Stability against breakup of charges (+2, −3, +2, −1) of masses (10, 2, 1.5, 1) in a plane

Four point charges move in a continuous plane, with H = Σ pᵢ²/2mᵢ + Σᵢ<ⱼ qᵢqⱼ/rᵢⱼ and ħ = 1. Particles 1 to 4 have charges +2, −3, +2, −1 and masses 10, 2, 1.5, 1. E is the bottom of the spectrum, at zero total momentum. Labels such as 12 name groups of particles. Is there a bound state, and by how much?

All bounds are rounded outwards (lower ones down, upper ones up). Percentages come from the printed numbers and, except the first trial function's, are rounded down.

By the HVZ theorem the continuum starts at the lowest breakup into two fragments. A trial energy proves binding only against lower bounds on those. A fragment with no attraction counts as 0, and a pair with attraction −g/r and ν = 1/mᵢ + 1/mⱼ has −2g²/ν. Triples are bounded below by a verified local energy (Barta) or by their pairs. Upper bounds come from Gaussians or from their own breakups. Rounded outwards:
12: g = 6, ν = 0.6, energy −120
14: g = 2, ν = 1.1, energy [−7.273, −7.272]
23: g = 6, ν = 7/6, energy [−61.715, −61.714]
34: g = 2, ν = 5/3, energy −4.8
123: [−134.485, −133.986], at least 11% below its pair 12
124: [−120.203, −120.000], not shown to be below its pair 12
134: [−7.287, −7.272], not shown to be below its pair 14
234: [−61.819, −61.714], not shown to be below its pair 23

The breakups are:
fragments | their charges | energy
123 + 4 | +1, −1 | [−134.485, −133.986]
12 + 34 | −1, +1 | −124.8
124 + 3 | −2, +2 | [−120.203, −120.000]
14 + 23 | +1, −1 | [−68.988, −68.986]
234 + 1 | −2, +2 | [−61.819, −61.714]
134 + 2 | +3, −3 | [−7.287, −7.272]
13 + 24 | +4, −4 | 0
The lowest is 123 + 4. If the lowest breakup has oppositely charged fragments, their 1/r tail binds them. Here every breakup is of that type. So the system is bound whatever a trial function gives.

A first trial function is exp(−Σ aᵢⱼrᵢⱼ²), with a₁₂ = 160, a₁₄ = 0.64, a₂₃ = 5.4, a₃₄ = 0.72 and the rest zero. Its kinetic energy is Σaν ≈ (160 × 0.6 + 0.64 × 1.1 + 5.4 × 7/6 + 0.72 × 5/3) ≈ 104.2. Each ⟨1/r⟩ is √(2π/Ω), where Ω is the pair's resistance in a network of conductances aᵢⱼ: Ω₁₂ = 0.006238, Ω₁₃ = 0.1798, Ω₁₄ = 0.7857, Ω₂₃ = 0.1743, Ω₂₄ = 0.7857, Ω₃₄ = 0.7751. The potential energy is −6 × 31.74 + 4 × 5.911 − 2 × 2.828 − 6 × 6.004 + 3 × 2.828 − 2 × 2.847 ≈ −205.7. The total, about −101.5, is 25% short of −134.485.

Sums of such Gaussians, with every aᵢⱼ locally optimized as a random search adds terms, under a growing cap on their widths, give in ball arithmetic the upper bounds U. Margins are relative, and rounded down.
Gaussians | U | margin below −134.485 | below −133.986 (no proof) | seconds
1 | −103.2 | −23.3% | −23.0% | 0.02
3 | −126.3 | −6.09% | −5.74% | 0.06
8 | −133.9 | −0.435% | −0.0642% | 0.2
20 | −135.480 | 0.739% | 1.11% | 0.7
60 | −135.932 | 1.07% | 1.45% | 1.9
200 | −135.985 | 1.11% | 1.49% | 11

U first passes −134.485 with 20 Gaussians. The system is bound, by at least 1.50. A separate splitting of H into triples gives E ≥ −138.59, so the binding energy is at most 4.61.

In the last trial state (⟨1/r⟩ is rounded so as to raise the energy, and ⟨r⟩ is uncertified):
pairs | qᵢqⱼ | ⟨1/r⟩ | ⟨r⟩ | ⟨r⟩ of the pair alone
12 | −6 | 38.698 | 0.0525 | 0.0500
13 | +4 | 10.031 | 0.170 | –
14 | −2 | 3.4010 | 0.540 | 0.275
23 | −6 | 12.589 | 0.166 | 0.0972
24 | +3 | 3.2756 | 0.542 | –
34 | −2 | 3.6954 | 0.541 | 0.417